Overlapping pair projectors on a graph of six sites and six bonds

Each site has d states, and Pᵢⱼ projects two sites on the pair state (i,j) = Σₖ|kk⟩/√d. Enclose the lowest eigenvalue E₀ of
  (a) H = −P₁₂ − P₂₃ − P₂₄ − 2P₂₅ − 2P₂₆ − 3P₅₆, with d = 3
  (b) H = −3P₁₂ − 3P₂₃ − 3P₂₄ − 4P₂₅ − 4P₂₆ − 3P₅₆, with d = 5
  (c) H = −2P₁₂ − 2P₂₃ − 2P₂₄ − 3P₂₅ − 3P₂₆ − 3P₅₆, with d = 3

Bounds, including intermediate ones, are rounded outwards (lower ones down, upper ones up). Percentages come from the rounded numbers as printed.

(a) Giving each term its own lowest eigenvalue, E₀ ≥ −10. Two projectors that share a site obey PP′P = P/d², so their ranges overlap by 1/d. Divide each bond's coupling into weights w for its two ends. Around one site, Σ wP is then at most the top eigenvalue of the Gram matrix with diagonal w and other entries √(ww′)/d. That matrix is diagonal plus rank one, so a number λ, no less than any w, is at least that eigenvalue if Σ w/(dλ − (d − 1)w) ≤ 1. Split −H into the left sides of
  P₁₂ + P₂₃ + P₂₄ + P₂₅ + P₂₆ ≤ 7/3, as 1/5 + 1/5 + 1/5 + 1/5 + 1/5 = 1
  P₂₅ + (3/2)P₅₆ ≤ 1.73, as 1/3.19 + 1.5/2.19 ≤ 0.9985
  P₂₆ + (3/2)P₅₆ ≤ 1.73, as 1/3.19 + 1.5/2.19 ≤ 0.9985
So E₀ ≥ −869/150 ≥ −5.7934.

For an upper bound, take a + b + c with a = (1,2)(3,4)(5,6), b = (1,3)(2,4)(5,6), c = (1,4)(2,3)(5,6). Two such products, drawn together, form loops, and overlap by d^(loops − pairs). Pᵢⱼ multiplies that by 1 if i and j are an odd number of steps apart on a loop, by 1/d if an even number, and by 1/d² if on different loops. So
  ⟨a|H|a⟩ = −(4 + 6/9) = −14/3
  ⟨a|b⟩ = 1/3, ⟨a|H|b⟩ = −(1/3)(5 + 1/3 + 4/9) = −52/27
  ⟨a|c⟩ = 1/3, ⟨a|H|c⟩ = −(1/3)(5 + 1/3 + 4/9) = −52/27
  ⟨b|H|b⟩ = −(4 + 6/9) = −14/3
  ⟨b|c⟩ = 1/3, ⟨b|H|c⟩ = −(1/3)(5 + 1/3 + 4/9) = −52/27
  ⟨c|H|c⟩ = −(4 + 6/9) = −14/3
and ⟨H⟩ = [−14/3 + 2·(−52/27) + 2·(−52/27) − 14/3 + 2·(−52/27) − 14/3]/[1 + 2·(1/3) + 2·(1/3) + 1 + 2·(1/3) + 1] = −46/9 ≤ −5.1111.

Hence −5.7934 ≤ E₀ ≤ −5.1111, a gap of 17% of the trial energy's depth below the spectrum's mean (at −10/9). Numerically (uncertified) E₀ ≈ −5.4548, so the upper bound has 50% of the slack.

(b) Term by term, E₀ ≥ −20. Split −H into the left sides of
  3P₁₂ + 3P₂₃ + 3P₂₄ + 3P₂₅ + 3P₂₆ ≤ 5.4, as 3/15 + 3/15 + 3/15 + 3/15 + 3/15 = 1
  P₂₅ + (3/2)P₅₆ ≤ 1.6, as 1/4 + 1.5/2 = 1
  P₂₆ + (3/2)P₅₆ ≤ 1.6, as 1/4 + 1.5/2 = 1
So E₀ ≥ −43/5 = −8.6.

For an upper bound, take a + b + c with a = (1,2)(3,4)(5,6), b = (1,3)(2,4)(5,6), c = (1,4)(2,3)(5,6). So
  ⟨a|H|a⟩ = −(6 + 14/25) = −164/25
  ⟨a|b⟩ = 1/5, ⟨a|H|b⟩ = −(1/5)(9 + 3/5 + 8/25) = −248/125
  ⟨a|c⟩ = 1/5, ⟨a|H|c⟩ = −(1/5)(9 + 3/5 + 8/25) = −248/125
  ⟨b|H|b⟩ = −(6 + 14/25) = −164/25
  ⟨b|c⟩ = 1/5, ⟨b|H|c⟩ = −(1/5)(9 + 3/5 + 8/25) = −248/125
  ⟨c|H|c⟩ = −(6 + 14/25) = −164/25
and ⟨H⟩ = [−164/25 + 2·(−248/125) + 2·(−248/125) − 164/25 + 2·(−248/125) − 164/25]/[1 + 2·(1/5) + 2·(1/5) + 1 + 2·(1/5) + 1] = −7.52.

Hence −8.6 ≤ E₀ ≤ −7.52, a gap of 16% of the trial energy's depth below the spectrum's mean (at −4/5).

(c) Term by term, E₀ ≥ −15. Split −H into the left sides of
  2P₁₂ + 2P₂₃ + 2P₂₄ + 2P₂₅ + 2P₂₆ ≤ 14/3, as 2/10 + 2/10 + 2/10 + 2/10 + 2/10 = 1
  P₂₅ + (3/2)P₅₆ ≤ 1.73, as 1/3.19 + 1.5/2.19 ≤ 0.9985
  P₂₆ + (3/2)P₅₆ ≤ 1.73, as 1/3.19 + 1.5/2.19 ≤ 0.9985
So E₀ ≥ −1219/150 ≥ −8.1267.

For an upper bound, take a + b + c with a = (1,2)(3,4)(5,6), b = (1,3)(2,4)(5,6), c = (1,4)(2,3)(5,6). So
  ⟨a|H|a⟩ = −(5 + 10/9) = −55/9
  ⟨a|b⟩ = 1/3, ⟨a|H|b⟩ = −(1/3)(7 + 2/3 + 6/9) = −25/9
  ⟨a|c⟩ = 1/3, ⟨a|H|c⟩ = −(1/3)(7 + 2/3 + 6/9) = −25/9
  ⟨b|H|b⟩ = −(5 + 10/9) = −55/9
  ⟨b|c⟩ = 1/3, ⟨b|H|c⟩ = −(1/3)(7 + 2/3 + 6/9) = −25/9
  ⟨c|H|c⟩ = −(5 + 10/9) = −55/9
and ⟨H⟩ = [−55/9 + 2·(−25/9) + 2·(−25/9) − 55/9 + 2·(−25/9) − 55/9]/[1 + 2·(1/3) + 2·(1/3) + 1 + 2·(1/3) + 1] = −7.

Hence −8.1267 ≤ E₀ ≤ −7, a gap of 21% of the trial energy's depth below the spectrum's mean (at −5/3). Numerically E₀ ≈ −7.6411, so the upper bound has 57% of the slack.